Rydberg blockade on a 22-site patch of the Lieb lattice, at detuning Δ = 0.5

22 atoms sit on a square grid of spacing 1 (dots are empty):
  .  1  .  .  .  .
  2  3  .  .  .  .
  .  4  .  .  .  .
  5  6  7  8  9 10
  . 11  . 12  .  .
 13 14 15 16 17 18
  . 19  .  .  .  .
 20 21  .  .  .  .
  . 22  .  .  .  .
A radius of 1.6 blockades 38 pairs. No such pair may be doubly excited. In units of half the Rabi frequency, H = −Σ σˣᵢ − Δk on the allowed configurations, where k counts excited atoms and Δ = 0.5. Bound the lowest energy E₀.

Bounds, including those on Hψ/ψ, ⟨k⟩ and the cliques' levels, are rounded outwards (lower ones down, upper ones up). Widths come from the printed bounds.

Keeping the blockade only inside the cliques {1,2,3}, {4,7}, {5,6,11}, {8,9,12}, {10}, {13,14,19}, {15,16}, {17,18}, {20,21,22} enlarges the space, which can only lower the energy. Each clique is then a superatom whose drive grows as √size, with lowest level −(0.5 + √(0.25 + 4×3))/2 = −2, −(0.5 + √(0.25 + 4×2))/2 > −1.687 and −(0.5 + √(0.25 + 4×1))/2 > −1.281, so E₀ ≥ −5×2 − 3×1.687 − 1.281 = −16.342.

Off-diagonal elements are ≤ 0, so E₀ ≥ min Hψ/ψ for any ψ > 0 (Barta). The N(k) configurations with k excitations leave at most F(k) atoms free to be excited. Take ψ = 0.73ᵏ. Then Hψ/ψ (last column) is lowest for an excited set that leaves the most free:
k | N | such a set | its free atoms | F | −k/0.73 − 0.5k − 0.73F ≥
0 | 1 | {} | {1…22} | 22 | −16.06
1 | 22 | {10} | {1…8,11…22} | 20 | −16.47
2 | 193 | {10,18} | {1…8,11…16,19,20,21,22} | 18 | −16.88
3 | 878 | {1,10,18} | {4…8,11…16,19,20,21,22} | 15 | −16.56
4 | 2251 | {8,10,16,18} | {1…6,11,13,14,19,20,21,22} | 13 | −16.97
5 | 3307 | {1,8,10,16,18} | {4,5,6,11,13,14,19,20,21,22} | 10 | −16.65
6 | 2703 | {1,4,8,10,16,18} | {11,13,14,19,20,21,22} | 7 | −16.33
7 | 1124 | {1,4,8,10,11,16,18} | {19,20,21,22} | 4 | −16.01
8 | 184 | {1,4,8,10,11,16,18,19} | {22} | 1 | −15.69
9 | 1 | {1,4,8,10,11,16,18,19,22} | {} | 0 | −16.83
So this ψ gives E₀ ≥ −16.97. From above, ψ = 0.7ᵏ weights the rows by N×0.49ᵏ ≈ 1, 10.8, 46.3, 103, 130, 93.4, 37.4, 7.62, 0.611, 0.00163. The unrounded weights give ⟨k⟩ ≥ 3.909, so E₀ ≤ −(0.5 + 2/0.7)⟨k⟩ ≤ −13.12.

Now let ψ be any function of k. Barta gives E₀ ≥ −16.55 if every ratio r(k) = ψ(k+1)/ψ(k) has F(k)r(k) ≤ 16.55 − 0.5k − k/r(k−1). Rounding each down:
  r(0) = 16.55/22 → 0.752
  r(1) = (16.55 − 0.5 − 1/0.752)/20 → 0.736
  r(2) = (16.55 − 1 − 2/0.736)/18 → 0.712
  r(3) = (16.55 − 1.5 − 3/0.712)/15 → 0.722
  r(4) = (16.55 − 2 − 4/0.722)/13 → 0.693
  r(5) = (16.55 − 2.5 − 5/0.693)/10 → 0.683
  r(6) = (16.55 − 3 − 6/0.683)/7 → 0.68
  r(7) = (16.55 − 3.5 − 7/0.68)/4 → 0.688
  r(8) = (16.55 − 4 − 8/0.688)/1 → 0.922
and finally 16.55 − 4.5 − 9/0.922 ≈ 2.3 ≥ 0. This is a tridiagonal eigenproblem with squared off-diagonals (k+1)F(k) = 22, 40, 54, 60, 65, 60, 49, 32, 9. Rayleigh's upper bound replaces F(k) by its mean (k+1)N(k+1)/N(k), giving 22, 2²×193/22 ≈ 35.1, 3²×878/193 ≈ 40.9, 4²×2251/878 ≈ 41.0, 5²×3307/2251 ≈ 36.7, 6²×2703/3307 ≈ 29.4, 7²×1124/2703 ≈ 20.4, 8²×184/1124 ≈ 10.5, 9²×1/184 ≈ 0.440.

Or each excited atom brings its own factor:
atoms | neighbours | factor | true occupation ≈
10, 18 | 10: {9} | 0.92 | 0.48
1, 22 | 1: {2,3} | 0.76 | 0.24
2, 3, 20, 21 | 2: {1,3,4} | 0.63 | 0.16
5, 13 | 5: {4,6,11} | 0.72 | 0.34
8, 16 | 8: {7,9,12} | 0.85 | 0.30
9, 17 | 9: {8,10,12} | 0.72 | 0.10
6, 14 | 6: {4,5,7,11} | 0.52 | 0.13
4, 19 | 4: {2,3,5,6,7} | 0.76 | 0.06
7, 15 | 7: {4,6,8,11,12} | 0.72 | 0.18
11 | 11: {5,6,7,13,14,15} | 0.76 | 0.03
12 | 12: {7,8,9,15,16,17} | 0.35 | 0.03
Of the 10,664 configurations, none is worse than the first of these three:
  {1,4,10,11,12,18,19,22} excited, none free: −4 − 5/0.76 − 2/0.92 − 1/0.35 ≥ −15.611
  {1,4,8,10,11,16,18,19,22} excited, none free: −4.5 − 5/0.76 − 2/0.85 − 2/0.92 ≥ −15.606
  none excited, all free: −5×0.76 − 4×0.63 − 6×0.72 − 2×0.52 − 2×0.85 − 2×0.92 − 0.35 ≥ −15.570
So E₀ ≥ −15.611, against −16.97 with one factor.

Barta's and Rayleigh's bounds, each optimized separately, with parameters counted after symmetry and widths relative to the 9.1358 that driving provably gains below −4.5:
  ψ(k), from the two tridiagonal eigenvalues (9 parameters): [−16.5415, −13.1512], 37%
  a factor per excited atom (11 parameters): [−15.5629, −13.5717], 22%
  × a function of k (19 parameters, 0.2 s): [−14.9776, −13.5760], 15%
  × a factor per free atom (28 parameters, 0.6 s): [−13.9263, −13.6302], 3.2%
  × pair factors at distance 2 in the blockade graph (49 parameters, 1 s): [−13.8611, −13.6310], 2.5%
  eigenvector (all 10,664 configurations): [−13.6359, −13.6358]

Elsewhere ψ(k) gives [−4.93, −4.51] at Δ = −4, [−14.24, −11.34] at Δ = 0, [−25.03, −20.78] at Δ = 2 and [−180.46, −180.02] at Δ = 20. For large Δ the ends approach −9Δ − 9/Δ and −9Δ − 0.440/Δ.